How low can the energy of BrF₅ go?

80 nonrelativistic electrons move in the continuum among 6 fixed point nuclei: one of charge 35 and five of charge 9. All Coulomb terms are included. E is the infimum of the ground-state energy, in hartrees, over all positions of the nuclei. Bound it by hand.

Final and intermediate bounds are rounded outwards (lower ones down, upper ones up) unless marked ≈, with the constant K rounded down. Gaps come from the printed bounds.

1. The united atom. Drop every repulsion, and give a nucleus of charge Z the share Z/80 of the kinetic energy. The Hamiltonian becomes an average of bare atoms of charge 80, whose shells fill as 2, 8, 18, 32, 20:
E ≥ −3200·(2 + 8/4 + 18/9 + 32/16 + 20/25) = −28160.

2. The nearest nucleus. The potential is linear in each nuclear charge, so at worst each is 0 or 35. By Baxter's inequality the whole potential energy is at least −Σ 71/dᵢ, where dᵢ is electron i's distance from the nearest nucleus. The kinetic energy at density ρ is at least K∫ρ^(5/3) (Lieb–Thirring), with K = 2.23 (Frank, Hundertmark, Jex and Nam), and Kρ^(5/3) − Wρ ≥ −cW₊^(5/2) with c = 0.4(0.6/K)^(3/2). Here c ≤ 0.0559. For W = 71/d − 71/0.16, ∫W₊^(5/2) ≤ 6·(5π²/4)·71^(5/2)·√0.16 ≤ 1258000, so
E ≥ −0.0559·1258000 − 80·71/0.16 ≥ −105823.

3. Teller's theorem. By Lieb and Oxford, Σ 1/rᵢⱼ averages at least the Hartree energy D less 1.68∫ρ^(4/3). Since 1.68ρ^(4/3) ≤ 0.15ρ^(5/3) + 0.84²ρ/0.15, that costs 0.84²·80/0.15 ≤ 376.4 and leaves K = 2.08, with c ≤ 0.0620. What remains is a Thomas–Fermi functional, in which atoms never bind, so each nucleus can be treated alone. The tangent to D at a cloud that screens Z/r to W = Z/(r(1 + ar)²) costs 0.4Z²a, and ∫W^(5/2) = (35π²/32)Z^(5/2)/√a.
Br, with a = 2.9: 0.4·35²·2.9 + 0.0620·(35π²/32)·35^(5/2)/√2.9 ≤ 4270
F, with a = 1.8: 0.4·9²·1.8 + 0.0620·(35π²/32)·9^(5/2)/√1.8 ≤ 179.6
So E ≥ −4270 − 5·179.6 − 376.4 ≥ −5545.

4. Separate atoms as the trial state. For this bound, take the fillings 1s² 2p⁶ 2s² 3d¹⁰ 3s² 3p⁶ 4f⁷ and 1s² 2p⁶ 2s¹, which needn't be the atom's own. Average over determinants and drop exchange. By Newton's theorem each pair repels by at most ⟨1/r⟩ of its later member, so each subshell sees a point charge Z* and can be hydrogenic. Within a nodeless one there is a further factor 1 − C(4n, 2n)/16ⁿ, at most 5/8 for 1s, 0.73 for 2p, 0.78 for 3d and 0.81 for 4f. Some combination of hydrogenic 2p and 3p is orthogonal to the 2p already chosen, and serves as 3p with energy at most −Z*²/18; likewise for 2s and 3s.
Br 1s²: Z* = 35 − 5/16 = 34.6875, energy −2·34.6875²/2 ≤ −1203
Br 2p⁶: Z* = 35 − 2 − 2.5·0.73 = 31.175, energy −6·31.175²/8 ≤ −728
Br 2s²: Z* = 35 − 8 − 0.5 = 26.5, energy −2·26.5²/8 ≤ −175
Br 3d¹⁰: Z* = 35 − 10 − 4.5·0.78 = 21.49, energy −10·21.49²/18 ≤ −256
Br 3s²: Z* = 35 − 20 − 0.5 = 14.5, energy −2·14.5²/18 ≤ −23
Br 3p⁶: Z* = 35 − 22 − 2.5 = 10.5, energy −6·10.5²/18 ≤ −36
Br 4f⁷: Z* = 35 − 28 − 3·0.81 = 4.57, energy −7·4.57²/32 ≤ −4.5
F 1s²: Z* = 9 − 5/16 = 8.6875, energy −2·8.6875²/2 ≤ −75.47
F 2p⁶: Z* = 9 − 2 − 2.5·0.73 = 5.175, energy −6·5.175²/8 ≤ −20.08
F 2s¹: Z* = 9 − 8 = 1, energy −1²/8 ≤ −0.12
Adding the atoms, E ≤ −2425.5 − 5·95.67 ≤ −2903.

Result: −5545 ≤ E ≤ −2903. Relative to the trial state's total binding, 2903, the gaps are 870% (united atom), 3545% (Baxter and Lieb–Thirring) and 91.0% (Teller). Step 1 isn't extensive: for 3 copies of BrF₅ the united atom gives −28800·(2 + 8/4 + 18/9 + 32/16 + 50/25 + 72/36 + 58/49) ≈ −379700, below step 2's −317469.